Ising network of seven spins with a mode that reaches three spins

With Pauli matrices X, Y, Z, and no cut-off on the quanta, whose energy is the unit,
H = h + a†a + gV(a + a†), g = 0.8,
h = Z₁ + Z₂ + Z₃ + Z₄ + Z₅ + Z₆ + Z₇ + 0.5(Z₁Z₂ + Z₂Z₃ + Z₂Z₄ + Z₂Z₅ + Z₃Z₄ + Z₄Z₅ + Z₅Z₆ + Z₅Z₇),
V = X₁ + X₅ + X₇.
Enclose the lowest energy E.

Bounds, which may include a small safety margin, are rounded outwards (lower ones down, upper ones up). Gaps come from the printed numbers.

h has the lowest level −5.000. With |A|² = A†A, dropping |a + gV|² leaves h − 0.64V² ≥ −9.057, where
V² = 3 + 2(X₁X₅ + X₁X₇ + X₅X₇).
The bound ignores the commutators
C = [h, V] = 2i(Y₁ + Y₅ + Y₇) + i(Y₁Z₂ + Z₂Y₅ + Z₄Y₅ + Y₅Z₆ + Y₅Z₇ + Z₅Y₇),
D = [V, C] = −4(Z₁ + Z₅ + Z₇) − 2(Z₁Z₂ + Z₂Z₅ + Z₄Z₅ + Z₅Z₆) + 4(Y₅Y₇ − Z₅Z₇),
C†C = 18 + 8Z₂ + 4(Z₄ + Z₅ + Z₆ + Z₇) + 10Y₁Y₅ + 8(Y₁Y₇ + Y₅Y₇) + 2(Z₂Z₄ + Z₂Z₆ + Z₂Z₇ + Z₄Z₆ + Z₄Z₇ + X₅X₇ + Z₆Z₇) + 8Y₁Z₂Y₅ + 4(Y₁Z₂Y₇ + Y₁Z₄Y₅ + Y₁Y₅Z₆ + Y₁Y₅Z₇ + Y₁Z₅Y₇ + Z₂Y₅Y₇ + Z₄Y₅Y₇ + Y₅Z₆Y₇) + 2(Y₁Z₂Z₄Y₅ + Y₁Z₂Y₅Z₆ + Y₁Z₂Y₅Z₇ + Y₁Z₂Z₅Y₇).

Eigenstates have ⟨[H, Va]⟩ = ⟨(C − V)a − gV²⟩ = 0. Adding cg times this and its adjoint turns the square into |a + g(1 − c)V − gcC|², and leaves h − g²[(1 + c²)V² − c(1 − c)D + c²C†C]. Its lowest level, a lower bound on E for any c, is at least −8.951 at c = 0.02, −8.907 at 0.03, −8.832 at 0.05, −8.886 at 0.1 and −9.120 at 0.15 (near the best of eleven values tried, 40 ms in all). For c = 0.05 the operator is
h − 0.6416V² + 0.0304D − 0.0016C†C = −1.9536 + 0.8784Z₁ + 0.9872Z₂ + Z₃ + 0.9936(Z₄ + Z₆) + 0.872(Z₅ + Z₇) + 0.4392(Z₁Z₂ + Z₂Z₅ + Z₄Z₅ + Z₅Z₆) − 1.2832(X₁X₅ + X₁X₇) − 0.016Y₁Y₅ − 0.0128Y₁Y₇ + 0.5(Z₂Z₃ + Z₃Z₄) + 0.4968Z₂Z₄ − 0.0032(Z₂Z₆ + Z₂Z₇ + Z₄Z₆ + Z₄Z₇ + Z₆Z₇) − 1.2864X₅X₇ + 0.1088Y₅Y₇ + 0.3784Z₅Z₇ − 0.0128Y₁Z₂Y₅ − 0.0064(Y₁Z₂Y₇ + Y₁Z₄Y₅ + Y₁Y₅Z₆ + Y₁Y₅Z₇ + Y₁Z₅Y₇ + Z₂Y₅Y₇ + Z₄Y₅Y₇ + Y₅Z₆Y₇) − 0.0032(Y₁Z₂Z₄Y₅ + Y₁Z₂Y₅Z₆ + Y₁Z₂Y₅Z₇ + Y₁Z₂Z₅Y₇).

The adiabatic bound works with the coordinate q = (a + a†)/2 instead. The zero-point energy of an oscillator of frequency κ gives a†a ≥ (1 − κ²)q² − (1 − κ)/2, and what is left can be minimized at each q. The lowest level of h + 1.6qV is concave in q, so it lies above its chords, and its slope is at most 4.8 in size. At q = 0, ±0.4, …, ±2.8 it is at least −5.001, −5.986, −7.42, −9.066, −10.817, −12.624, −14.464, −16.325. With κ = 0.05 the worst piece is −3.424 − 4.6q + 0.9975q² − 0.475, at q ≈ 2.306, so E ≥ −9.203. A finer and wider grid gives −9.201 at κ = 0.05, and a coherent state at q = 2.3 gives E ≤ −8.711.

Ritz gives −5.910 with 1 quantum, −6.675 with 2, −7.690 with 4, −8.534 with 8 and −8.72866 with 16. From below, E ≥ x if every 128×128 pivot Fₙ = h + n − x − (n + 1)g²VFₙ₊₁⁻¹V is positive, where a completed square shows Fₙ ≥ n/2 for large n. With that and Ritz at 42 quanta, E is in [−8.7290824, −8.7290823] (0.6 s). Relative to the shift from h's level (≈ 3.73) the gaps are 8.8% (square), 2.8% (commutator) and 13% (adiabatic).

uncertified means | h | V² | D | C†C
lowest level at c = 0 | −3.89 | 8.07 | 9.03 | 12.80
at c = 0.05 | −3.71 | 8.32 | 7.82 | 11.73
Ritz state, with ⟨a†a⟩ ≈ 5.3 | −3.41 | 8.51 | 3.98 | 17.25

As g varies, with the lower bounds on the left:
g | square | commutator (c) | adiabatic (κ) | E | coherent state
0.2 | −5.131 | −5.098 (0.2) | −5.262 (0.7) | [−5.077, −5.076] | −5.047
0.4 | −5.656 | −5.513 (0.15) | −5.761 (0.3) | [−5.426, −5.425] | −5.345
0.6 | −6.912 | −6.658 (0.1) | −6.982 (0.1) | [−6.549, −6.548] | −6.505
0.8 | −9.057 | −8.832 (0.05) | −9.201 (0.05) | [−8.730, −8.729] | −8.711
1.2 | −15.869 | −15.709 (0.03) | −16.167 (0) | [−15.670, −15.669] | −15.661
1.6 | −25.782 | −25.681 (0.02) | −26.157 (0) | [−25.659, −25.658] | −25.655